Where Temple's bound loses for ¹A₁, ³A₁ and ³B₂ in CH₂⁶⁺ (equilateral triangle, R = 0.6 bohr)

Two electrons move in the continuum around fixed nuclei: C, H(1) and H(2) form an equilateral triangle of side R, where R = 0.6. In atomic units Ĥ = h₁ + h₂ + 1/r₁₂, with h = −∇²/2 − 6/r_C − 1/r_H(1) − 1/r_H(2). Energies omit the nuclear repulsion, 1/0.6 + 2·6/0.6 ≈ 21.667. The point group is C2v, with C at (0, 0, 0.13), H(1) at (0, 0.30, −0.39) and H(2) at (0, −0.30, −0.39). In each of the sectors ¹A₁ (totally symmetric), ³A₁ and ³B₂ (transforming like y), the levels are E₀ ≤ E₁ ≤ …, with each multiplet counted once. How is a trial function's residual spread over kinetic energy, and what does weighting it gain?

Bounds are rounded outwards (lower ones and ρ down, upper ones up), and gaps and percentages come from the printed numbers. Gaps, w and w·m are rounded up, and shares of ‖r‖² down.

Certified lower bounds on the levels of h include −21.367 (1a₁), −8.332 (2a₁), −7.253 (1b₂), −6.315 (3a₁), −3.694 (2b₂), −3.683 (4a₁) and −3.319 (3b₂). Their sums bound the levels of Ĥ, as the repulsion is positive. Bazley's projection, 1/r₁₂ ≥ (Q r₁₂ Q)⁻¹ with Q spanned by the pairs of 43 orbitals, restores part of it:

sector | some low configurations without repulsion | Bazley's E₀ ≥ | Bazley's E₁ ≥
¹A₁ | (1a₁)² −42.734, 1a₁ 2a₁ −29.699, 1a₁ 3a₁ −27.682 | −39.384 | −27.999
³A₁ | 1a₁ 2a₁ −29.699, 1a₁ 3a₁ −27.682, 1a₁ 4a₁ −25.050 | −28.260 | −26.453
³B₂ | 1a₁ 1b₂ −28.620, 1a₁ 2b₂ −25.061, 1a₁ 3b₂ −24.686 | −27.184 | −24.210

For a normalized ψ of K symmetrized correlated Gaussians, λ = ⟨Ĥ⟩ is an upper bound and r = (Ĥ − λ)ψ is the residual. If λ < ρ ≤ E₁, then (Ĥ − E₀)(Ĥ − ρ) ≥ 0, which gives Temple's E₀ ≥ λ − ‖r‖²/(ρ − λ). Even with half its kinetic energy, h is certified to stay above −41. So with T the electrons' kinetic energy and any s > 0, Ĥ + c ≥ (T + s)/2 for c = 82 + s/2. Dividing the product by Ĥ + c discounts the residual's short wavelengths, and gives the weighted bound E₀ ≥ λ − μ(ρ + c)/(ρ − λ) for a certified μ ≥ 2⟨r|(T + s)⁻¹|r⟩. Both norms are rounded up far enough to cover the rounding of λ.

Both norms come from m(t) = ⟨r|exp(−tT)|r⟩, in which kinetic energies above about 1/t are damped: ‖r‖² = m(0), and μ must be at least 2∫exp(−st)m(t)dt over t > 0. That integrand is convex, so trapezoids overestimate it, and any μ ≥ Σ w·m will do. The weight w is exp(−st) times the lengths of the intervals beside t, with 2/s for the unbounded one. Each sector's first table has m for several bases, and that sum for the largest, all rounded up. Its second compares some smaller bases' gaps with their error, estimated by the height δ of their λ above the best one.

¹A₁ has ρ = −27.999, s = 20 and c = 92:

t | m, K = 8 | m, K = 32 | m, K = 128 | w | w·m
0 | 204 | 36.7 | 6.14 | 5.00×10⁻⁸ | 3.07×10⁻⁷
5×10⁻⁸ | not computed | not computed | 0.934 | 2.00×10⁻⁷ | 1.87×10⁻⁷
2×10⁻⁷ | not computed | not computed | 0.213 | 9.50×10⁻⁷ | 2.03×10⁻⁷
1×10⁻⁶ | not computed | 9.98 | 0.0528 | 4.80×10⁻⁶ | 2.54×10⁻⁷
5×10⁻⁶ | not computed | 2.92 | 0.0151 | 1.90×10⁻⁵ | 2.87×10⁻⁷
2×10⁻⁵ | 75.8 | 1.08 | 0.00460 | 9.50×10⁻⁵ | 4.37×10⁻⁷
0.0001 | 21.9 | 0.295 | 0.00131 | 0.000480 | 6.29×10⁻⁷
0.0005 | 5.62 | 0.0683 | 0.000342 | 0.00189 | 6.47×10⁻⁷
0.002 | 1.90 | 0.0185 | 0.000102 | 0.00913 | 9.32×10⁻⁷
0.01 | 0.333 | 0.00363 | 1.76×10⁻⁵ | 0.0393 | 6.92×10⁻⁷
0.05 | 0.0301 | 0.000408 | 1.35×10⁻⁶ | 0.0516 | 6.97×10⁻⁸

The sum is at most 4.65×10⁻⁶. With μ = 4.65×10⁻⁶ and λ = −39.1380595 the gap is 4.65×10⁻⁶·64.001/11.1390595 ≤ 0.0000268, against Temple's 6.14/11.1390595 ≤ 0.552. So E₀ ∈ [−39.1380863, −39.1380595].

K | λ | δ | ‖r‖² | μ | Temple gap/δ | weighted gap/δ
2 | −38.374 | 0.764 | 630 | 1.64 | 79 | 13
4 | −38.943 | 0.195 | 430 | 0.440 | 201 | 13
8 | −39.112 | 0.0261 | 204 | 0.0646 | 703 | 14
16 | −39.1340 | 0.00406 | 80.8 | 0.00955 | 1787 | 14
32 | −39.13773 | 0.000330 | 36.7 | 0.000846 | 9984 | 15

³A₁ has ρ = −26.453, s = 20 and c = 92:

t | m, K = 16 | m, K = 64 | m, K = 256 | w | w·m
0 | 91.5 | 17.2 | 4.33 | 2.00×10⁻⁷ | 8.66×10⁻⁷
2×10⁻⁷ | not computed | not computed | 0.203 | 1.00×10⁻⁶ | 2.03×10⁻⁷
1×10⁻⁶ | not computed | 3.60 | 0.0408 | 4.80×10⁻⁶ | 1.96×10⁻⁷
5×10⁻⁶ | not computed | 1.21 | 0.0140 | 1.90×10⁻⁵ | 2.66×10⁻⁷
2×10⁻⁵ | 26.3 | 0.468 | 0.00575 | 9.50×10⁻⁵ | 5.47×10⁻⁷
0.0001 | 9.54 | 0.145 | 0.00240 | 0.000480 | 1.16×10⁻⁶
0.0005 | 2.95 | 0.0430 | 0.000900 | 0.00189 | 1.71×10⁻⁶
0.002 | 1.07 | 0.0131 | 0.000337 | 0.00913 | 3.08×10⁻⁶
0.01 | 0.251 | 0.00260 | 7.30×10⁻⁵ | 0.0393 | 2.87×10⁻⁶
0.05 | 0.0344 | 0.000293 | 7.42×10⁻⁶ | 0.0516 | 3.83×10⁻⁷

The sum is at most 1.13×10⁻⁵. With μ = 1.13×10⁻⁵ and λ = −28.239706 the gap is 1.13×10⁻⁵·65.547/1.786706 ≤ 0.000415, against Temple's 4.33/1.786706 ≤ 2.43. So E₀ ∈ [−28.240121, −28.239706].

K | λ | δ | ‖r‖² | μ | Temple gap/δ | weighted gap/δ
2 | −27.232 | 1.01 | 408 | 1.40 | 519 | 117
4 | −27.800 | 0.440 | 283 | 0.483 | 477 | 53
8 | −28.130 | 0.110 | 184 | 0.187 | 997 | 66
16 | −28.220 | 0.0197 | 91.5 | 0.0360 | 2629 | 68

³B₂ has ρ = −24.21, s = 20 and c = 92:

t | m, K = 16 | m, K = 64 | m, K = 256 | w | w·m
0 | 86.0 | 13.9 | 4.32 | 2.00×10⁻⁷ | 8.64×10⁻⁷
2×10⁻⁷ | not computed | not computed | 0.300 | 1.00×10⁻⁶ | 3.00×10⁻⁷
1×10⁻⁶ | not computed | 1.92 | 0.0618 | 4.80×10⁻⁶ | 2.97×10⁻⁷
5×10⁻⁶ | not computed | 0.513 | 0.0168 | 1.90×10⁻⁵ | 3.20×10⁻⁷
2×10⁻⁵ | 22.5 | 0.235 | 0.00763 | 9.50×10⁻⁵ | 7.25×10⁻⁷
0.0001 | 5.11 | 0.0845 | 0.00310 | 0.000480 | 1.49×10⁻⁶
0.0005 | 1.47 | 0.0267 | 0.00103 | 0.00189 | 1.95×10⁻⁶
0.002 | 0.531 | 0.00930 | 0.000353 | 0.00913 | 3.23×10⁻⁶
0.01 | 0.130 | 0.00206 | 8.24×10⁻⁵ | 0.0393 | 3.24×10⁻⁶
0.05 | 0.0185 | 0.000227 | 9.61×10⁻⁶ | 0.0516 | 4.96×10⁻⁷

The sum is at most 1.30×10⁻⁵. With μ = 1.30×10⁻⁵ and λ = −27.164761 the gap is 1.30×10⁻⁵·67.79/2.954761 ≤ 0.000299, against Temple's 4.32/2.954761 ≤ 1.47. So E₀ ∈ [−27.165060, −27.164761].

K | λ | δ | ‖r‖² | μ | Temple gap/δ | weighted gap/δ
1 | −24.288 | 2.88 | 360 | 4.33 | 1603 | 1307
2 | −26.392 | 0.773 | 362 | 1.27 | 215 | 51
4 | −26.952 | 0.213 | 259 | 0.370 | 443 | 43
8 | −27.110 | 0.0548 | 147 | 0.0975 | 925 | 42
32 | −27.1637 | 0.00106 | 31.7 | 0.00239 | 10125 | 52

At most 2.72 m(t) of ‖r‖² can lie at kinetic energies T < 1/t, so the rest lies higher. That share is shown for the largest basis, using a lower bound on its ‖r‖². The table also gives the factors by which the error and the two norms fall as K grows, and the enclosure's width relative to the ionization energy (the ion's ground energy, from a separate trial function, less this level's upper bound: −21.364 + 39.138 = 17.774 for ¹A₁, −21.364 + 28.239 = 6.875 for ³A₁, −21.364 + 27.164 = 5.800 for ³B₂).

sector | share of ‖r‖² | K | δ falls by | μ by | ‖r‖² by | width | seconds for the largest basis
¹A₁ | 1 − 2.72·0.213/6.13 ≥ 90% at T > 5000000 | 8 → 32 | 79 | 76 | 5.6 | 0.00015% | 25
³A₁ | 1 − 2.72·0.203/4.32 ≥ 87% at T > 5000000 | 4 → 16 | 22 | 13 | 3.1 | 0.0060% | 77
³B₂ | 1 − 2.72·0.300/4.30 ≥ 81% at T > 5000000 | 4 → 32 | 201 | 155 | 8.2 | 0.0052% | 81